10 to 23 fermions held together by a linear potential

N identical fermions move in the three-dimensional continuum at zero total momentum, with H = Σpᵢ²/2m + Σv(rᵢⱼ) over all pairs and v(r) = r. Units are ħ = m = 1. They have two spin states. Bound the bottom E of the spectrum when these hold 5 + 5, 9 + 9 or 16 + 7 particles.

Bounds are rounded outwards (lower ones down, upper ones up), with each boson energy in the summary rounded up. Gaps come from the printed numbers.

Pairs. At zero total momentum H is the sum over pairs of ap² + v with a = 2/N (Hall–Post), so an even pair is above that operator's lowest even level, and an odd pair above its lowest odd one. Even pairs outnumber odd ones by at most Σ(column − row) over the Young diagram whose columns are the spin populations.
Stars. H is also half the sum, over each choice of a central particle, of the others moving independently around it in ap² + v with a = 1/(N − 1) (Lévy-Leblond). They must fill its levels by Pauli's rule. Let Fₙ be the sum of the lowest n states; labels such as 1p count the levels within a partial wave. A spin state with n particles then contributes [(N − n)Fₙ + nFₙ₋₁]/2.
Upper bounds come from determinants of oscillator orbitals, the lowest being exp(−r²/2s), filled in the order x, y, z, xx, xy, xz, yy, …. With Q quanta, their internal kinetic energy is (Q + (3/2)(N − 1))/2s, and their potential energy is a sum of Talmi integrals Iₖ, the means of v in the densities r²ᵏ exp(−r²/2s). As v is concave in r², any tangent α + λr² lies above it, and that solvable problem bounds E from the same side (envelope theory).

N = 5 + 5. At a = 1/5 the even and odd levels are at least 1.367 and 1.965. The diagram gives −15, so at least 30 of the 45 pairs are odd, and E ≥ 15 × 1.367 + 30 × 1.965 ≥ 79.45. At a = 1/9 the lowest states are at or above 1.124 (1s), 1.615 (1p ×3) and 1.965 (2s), so E ≥ 5 F₅ + 5 F₄ = 5 × 7.934 + 5 × 5.969 ≥ 69.51. The determinant has Q = 10 and ⟨H⟩ = 11.75/s + (689/64)I₀ + (429/16)I₁ + (23/32)I₂ + (81/16)I₃ + (105/64)I₄. At s = 0.391, I₀, I₁, … ≈ 0.997834, 1.33045, 1.59653, 1.82461, 2.02735, so ⟨H⟩ ≈ 30.05 + 60.13 and E ≤ 90.18. The tangent at r = 1.4 has α ≈ 0.7000 and λ ≈ 0.3571, so E ≤ 45α + 23.5√(20λ) ≤ 94.31.

N = 9 + 9. At a = 1/9 the even and odd levels are at least 1.124 and 1.615. The diagram gives −63, so at least 108 of the 153 pairs are odd, and E ≥ 45 × 1.124 + 108 × 1.615 ≥ 225.0. At a = 1/17 the lowest states are at or above 0.909 (1s), 1.307 (1p ×3), 1.589 (2s) and 1.652 (1d ×5), so E ≥ 9 F₉ + 9 F₈ = 9 × 13.027 + 9 × 11.375 ≥ 219.6. The determinant has Q = 26 and ⟨H⟩ = 25.75/s + (103/4)I₀ + (171/2)I₁ − (51/4)I₂ + 44I₃ + (21/2)I₄. At s = 0.277, I₀, I₁, … ≈ 0.8399, 1.120, 1.344, 1.536, 1.706, so ⟨H⟩ ≈ 93.0 + 185.7 and E ≤ 278.7. The tangent at r = 1.27 has α ≈ 0.6350 and λ ≈ 0.3937, so E ≤ 153α + 51.5√(36λ) ≤ 291.1.

N = 16 + 7. At a = 2/23 the even and odd levels are at least 1.035 and 1.489. The diagram gives −134, so on average at least 193.5 of the 253 pairs are odd, and E ≥ 59.5 × 1.035 + 193.5 × 1.489 ≥ 349.7. At a = 1/22 the lowest states are at or above 0.834 (1s), 1.199 (1p ×3), 1.458 (2s), 1.516 (1d ×5), 1.743 (2p ×3) and 1.802 (1f ×7), so E ≥ 3.5 F₁₆ + 8 F₁₅ + 8 F₇ + 3.5 F₆ = 3.5 × 24.104 + 8 × 22.302 + 8 × 8.921 + 3.5 × 7.405 ≥ 360.0. The determinant has Q = 42 and ⟨H⟩ = 37.5/s + (4031/128)I₀ + (19353/128)I₁ − (5637/64)I₂ + (11777/64)I₃ − (10757/128)I₄ + (7477/128)I₅. At s = 0.245, I₀, I₁, … ≈ 0.78987, 1.0532, 1.2638, 1.4443, 1.6048, 1.7507, so ⟨H⟩ ≈ 153.1 + 306.0 and E ≤ 459.1. The tangent at r = 1.26 has α ≈ 0.6300 and λ ≈ 0.3968, so E ≤ 253α + 75√(46λ) ≤ 479.9.

Summary. The first bound puts every pair in the even level. The gap is between the best lower bound and the upper one, relative to the trial state's kinetic energy.
N | no Pauli rule | parity | stars | upper bound | gap
5 + 5 | 61.51 | 79.45 | 69.51 | 90.18 | 36% (parity)
9 + 9 | 171.9 | 225.0 | 219.6 | 278.7 | 58% (parity)
16 + 7 | 261.8 | 349.7 | 360.0 | 459.1 | 65% (stars)
Subtracting the energy of a Gaussian state of as many bosons proves that antisymmetry costs at least 79.45 − 61.71 = 17.74 for N = 10, 225.0 − 172.5 = 52.5 for N = 18 and 360.0 − 262.9 = 97.1 for N = 23.